Density-matrix bounds for triplet MoC as its bond stretches, (10e, 10o)

The bond length is set to r = 1.4, 1.68, 2, 2.4, 2.9, 3.4 and 4.2 Å. At each point H is the Coulomb Hamiltonian of 10 electrons in the 10 natural orbitals of a ³A₂ CASSCF/def2-SVP (core potential on Mo) solution, with 5 inner orbitals (3 a₁, 1 b₁, 1 b₂) kept full. This finite model is defined by its integrals in double precision, and its lower bounds say nothing about the continuum.

Orbitals at 1.68 Å (C2v labels; main atomic weights; outer means beyond the valence shells):
1 (a₁): σ; C 2s 69%, Mo 4d 24%
2 (b₁), 3 (b₂): π; Mo 4d 54%, C 2p 45%
4 (a₁): σ; Mo 4d 41%, C 2p 33%
5 (a₁), 6 (a₂): Mo 4dδ
7 (a₁): σ*; C 2p 60%, Mo 4d 26%
8 (b₁), 9 (b₂): π*; C 2p 54%, Mo 4d 45%
10 (a₁): partly outer σ

E(r) is H's lowest triplet eigenvalue, in millihartree (mEh) from −105.141 hartree. The correlation energy will mean its depth below Φ, the high-spin determinant of these orbitals with most weight in that state. How do the lower bounds hold up along this path, and what do they prove about its shape?

Energy bounds are rounded outwards (lower ones down, upper ones up). The gaps and percentages that follow come from the printed numbers.

⟨H⟩ is linear in the one- and two-electron density matrices (the moments), so its minimum under conditions that every state obeys is a lower bound, here certified in interval arithmetic. The minimizing moments are called the optimum. With annihilators a, occupations n = a†a and their total N, ⟨B†B⟩ ≥ 0 for any linear combination B of monomials aa (D), a†a† (Q) or a†a (G). For aaa (T1) or a†aa (T2), the three-electron terms cancel in ⟨B†B + BB†⟩ ≥ 0. T2′ is ⟨B†B + CC†⟩ ≥ 0, where C is of type a†aa and B adds single annihilators to it. The moments are averaged over the triplet (Ψ's below, too), and obey the sum rules ⟨S²⟩ = 2 and ⟨X(N − 10)⟩ = 0 for X = 1 or a†a.

Full CI gives the trial state Ψ (³A₂), which is numerically exact, so the gaps below are the lower bounds' own slack.
r | natural occupations | weight of Φ | correlation energy | E ≤
1.4 Å | 1.98 1.95 1.95 1.95 1.00 1.00 0.05 0.05 0.04 0.02 | 0.92 | 138 | −82.897
1.68 Å | 1.97 1.90 1.90 1.88 1.00 1.00 0.12 0.10 0.10 0.03 | 0.82 | 192 | −191.98
2 Å | 1.96 1.74 1.74 1.62 1.00 1.00 0.38 0.26 0.26 0.04 | 0.52 | 275 | −156.33
2.4 Å | 1.96 1.38 1.38 1.21 1.00 1.00 0.79 0.61 0.61 0.04 | 0.15 | 429 | −100.86
2.9 Å | 1.96 1.18 1.18 1.11 1.00 1.00 0.88 0.82 0.82 0.04 | 0.07 | 543 | −53.49
3.4 Å | 1.95 1.08 1.08 1.07 1.00 1.00 0.93 0.92 0.92 0.06 | 0.04 | 604 | −20.789
4.2 Å | 1.95 1.02 1.02 1.02 1.00 1.00 0.98 0.98 0.98 0.05 | 0.03 | 585 | −2.44
At 2 Å, 2.4 Å, 2.9 Å, 3.4 Å and 4.2 Å, Φ is a poor reference. It may lie well above the Hartree–Fock determinant, which would make the relative gaps there look smaller.

Lower bounds, with each gap as a share of the correlation energy:
r | DQ | DQG | DQG+T1 | DQG+T1+T2′
1.4 Å | −2005 (1393%) | −111.9 (21%) | −96.11 (9.6%) | −84.365 (1.1%)
1.68 Å | −2837 (1378%) | −232.8 (21%) | −213.4 (11%) | −195.73 (2.0%)
2 Å | −3249 (1125%) | −206.5 (18%) | −186.4 (11%) | −163.56 (2.6%)
2.4 Å | −3732 (846%) | −142.4 (9.7%) | −127.1 (6.1%) | −106.17 (1.2%)
2.9 Å | −4283 (779%) | −85.9 (6.0%) | −71.90 (3.4%) | −56.12 (0.48%)
3.4 Å | −4678 (771%) | −54.4 (5.6%) | −40.42 (3.3%) | −22.513 (0.29%)
4.2 Å | −4977 (850%) | −47.9 (7.8%) | −34.5 (5.5%) | −7.51 (0.87%)
mean seconds | 0.2 | 0.3 | 0.9 | 8.0

Next is the DQG optimum, uncertified. An eigenvalue is the least value of a condition's mean square over B with coefficients of norm 1 (– if above −10⁻⁵). At 2 Å, 2.4 Å and 4.2 Å another triplet is so close that the optimum may resemble a mixture of states.
r | DQG gap | largest difference from Ψ's occupations | T1 eigenvalue | T2 eigenvalue | gap closed by T1
1.4 Å | 29.003 | 0.016 | −0.015 | −0.020 | 54%
1.68 Å | 40.82 | 0.035 | −0.028 | −0.040 | 48%
2 Å | 50.17 | 0.059 | −0.045 | −0.053 | 40%
2.4 Å | 41.54 | 0.12 | −0.051 | −0.080 | 37%
2.9 Å | 32.41 | 0.11 | −0.072 | −0.13 | 43%
3.4 Å | 33.611 | 0.12 | −0.10 | −0.15 | 42%
4.2 Å | 45.46 | 0.33 | −0.17 | −0.24 | 29%

At 1.68 Å, Ψ has the leading weights |2222110000⟩ 0.818, |2221111000⟩ 0.023, |2220112000⟩ 0.019 (digits are occupations of that point's natural orbitals, in order). The DQG optimum violates T1, for example on orbitals 4 [σ], 5 [Mo 4dδ] and 7 [σ*]. Take B₁ = a₅↑a₄↓a₄↑, B₂ = a₇↓a₇↑a₅↑ and B₃ = a₇↑a₅↓a₄↑ (braces are anticommutators).
rounded mean of | Ψ | DQG
{B₁†, B₁} = n₄↑n₄↓n₅↑ + (1−n₄↑)(1−n₄↓)(1−n₅↑) = 1 − n₄↑ − n₄↓ − n₅↑ + n₄↑n₄↓ + n₄↑n₅↑ + n₄↓n₅↑ | 0.466 | 0.473
{B₂†, B₂} = n₅↑n₇↑n₇↓ + (1−n₅↑)(1−n₇↑)(1−n₇↓) | 0.467 | 0.465
{B₃†, B₃} = n₄↑n₅↓n₇↑ + (1−n₄↑)(1−n₅↓)(1−n₇↑) | 0.019 | 0.015
{B₁†, B₂} = [n₅↑ + (1−n₅↑)]a†₄↑a†₄↓a₇↓a₇↑ = a†₄↑a†₄↓a₇↓a₇↑ | −0.146 | −0.173
{B₁†, B₃} = [n₄↑ + (1−n₄↑)]a†₄↓a†₅↑a₇↑a₅↓ = a†₄↓a†₅↑a₇↑a₅↓ | 0.061 | 0.090
{B₂†, B₃} = −[n₇↑ + (1−n₇↑)]a†₅↑a†₇↓a₅↓a₄↑ = −a†₅↑a†₇↓a₅↓a₄↑ | −0.061 | −0.090
For B = B₁ − B₂ − 6B₃, the last column gives ⟨B†B + BB†⟩ = 0.473 + 0.465 + 36×0.015 + 2×0.173 − 12×0.090 − 12×0.090 = −0.336, against 0.445 in Ψ. Alone, this 3×3 block gives E ≥ −232.6, closing 0.5% of the gap.

That optimum also violates T2, for example on orbitals 4 [σ], 5 [Mo 4dδ] and 7 [σ*]. Take B₁ = a†₅↓a₇↓a₇↑, B₂ = a†₅↓a₄↓a₄↑ and B₃ = a†₅↑a₇↑a₄↑.
rounded mean of | Ψ | DQG
{B₁†, B₁} = (1−n₅↓)n₇↑n₇↓ + n₅↓(1−n₇↑)(1−n₇↓) = n₅↓ − n₅↓n₇↑ − n₅↓n₇↓ + n₇↑n₇↓ | 0.468 | 0.471
{B₂†, B₂} = n₄↑n₄↓(1−n₅↓) + (1−n₄↑)(1−n₄↓)n₅↓ | 0.466 | 0.468
{B₃†, B₃} = n₄↑(1−n₅↑)n₇↑ + (1−n₄↑)n₅↑(1−n₇↑) | 0.019 | 0.015
{B₁†, B₂} = [(1−n₅↓) + n₅↓]a†₇↑a†₇↓a₄↓a₄↑ = a†₇↑a†₇↓a₄↓a₄↑ | −0.146 | −0.173
{B₁†, B₃} = −[n₇↑ + (1−n₇↑)]a†₅↑a†₇↓a₅↓a₄↑ = −a†₅↑a†₇↓a₅↓a₄↑ | −0.061 | −0.090
{B₂†, B₃} = [n₄↑ + (1−n₄↑)]a†₄↓a†₅↑a₇↑a₅↓ = a†₄↓a†₅↑a₇↑a₅↓ | 0.061 | 0.090
For B = B₁ − B₂ + 6B₃, the last column gives ⟨B†B + BB†⟩ = 0.471 + 0.468 + 36×0.015 + 2×0.173 − 12×0.090 − 12×0.090 = −0.335, against 0.446 in Ψ. Alone, this 3×3 block gives E ≥ −232.6, closing 0.5% of the gap.

At 2 Å, where the DQG gap is largest in mEh, Ψ has the leading weights |2222110000⟩ 0.519, |2221111000⟩ 0.098, |2220112000⟩ 0.046. The DQG optimum violates T1, for example on orbitals 4 [σ] and 7 [σ*]. For B = a₇↓a₇↑a₄↑, {B†, B} = n₄↑n₇↑n₇↓ + (1−n₄↑)(1−n₇↑)(1−n₇↓) = 1 − n₄↑ − n₇↑ − n₇↓ + n₄↑n₇↑ + n₄↑n₇↓ + n₇↑n₇↓ has the mean 0.008 in Ψ, but −0.019 in that optimum. Alone, this inequality gains next to nothing.

That optimum also violates T2, for example on orbitals 4 [σ] and 5 [Mo 4dδ]. For B = a†₄↓a₅↓a₅↑, {B†, B} = (1−n₄↓)n₅↑n₅↓ + n₄↓(1−n₅↑)(1−n₅↓) = n₄↓ − n₄↓n₅↑ − n₄↓n₅↓ + n₅↑n₅↓ has the mean 0.001 in Ψ, but −0.008 in that optimum. Alone, this inequality gains next to nothing.

At 4.2 Å, Ψ has the leading weights |2111111110⟩ 0.073, |2112111010⟩ 0.050, |2121110110⟩ 0.050. The DQG optimum violates T1, for example on orbitals 1 [C 2sσ], 2 [σ on Mo] and 10 [C 2pσ]. For B = a₁₀↑a₂↑a₁↑, {B†, B} = n₁↑n₂↑n₁₀↑ + (1−n₁↑)(1−n₂↑)(1−n₁₀↑) = 1 − n₁↑ − n₂↑ − n₁₀↑ + n₁↑n₂↑ + n₁↑n₁₀↑ + n₂↑n₁₀↑ has the mean 0.001 in Ψ, but −0.031 in that optimum. Alone, this inequality gains next to nothing.

One point's lower bound and another's upper bound enclose E(4.2 Å) − E(1.68 Å), which the trial energies put at 189.54.
conditions | at least | at most | width over that
DQG | −47.9 − (−191.98) = 144.08 | −2.44 − (−232.8) = 230.36 | 46%
DQG+T1 | −34.5 − (−191.98) = 157.48 | −2.44 − (−213.4) = 210.96 | 28%
DQG+T1+T2′ | −7.51 − (−191.98) = 184.47 | −2.44 − (−195.73) = 193.29 | 4.7%
DQG+T1 proves that 1.68 Å is the lowest of these points in this orbital space, whereas DQG cannot rule out 2 Å.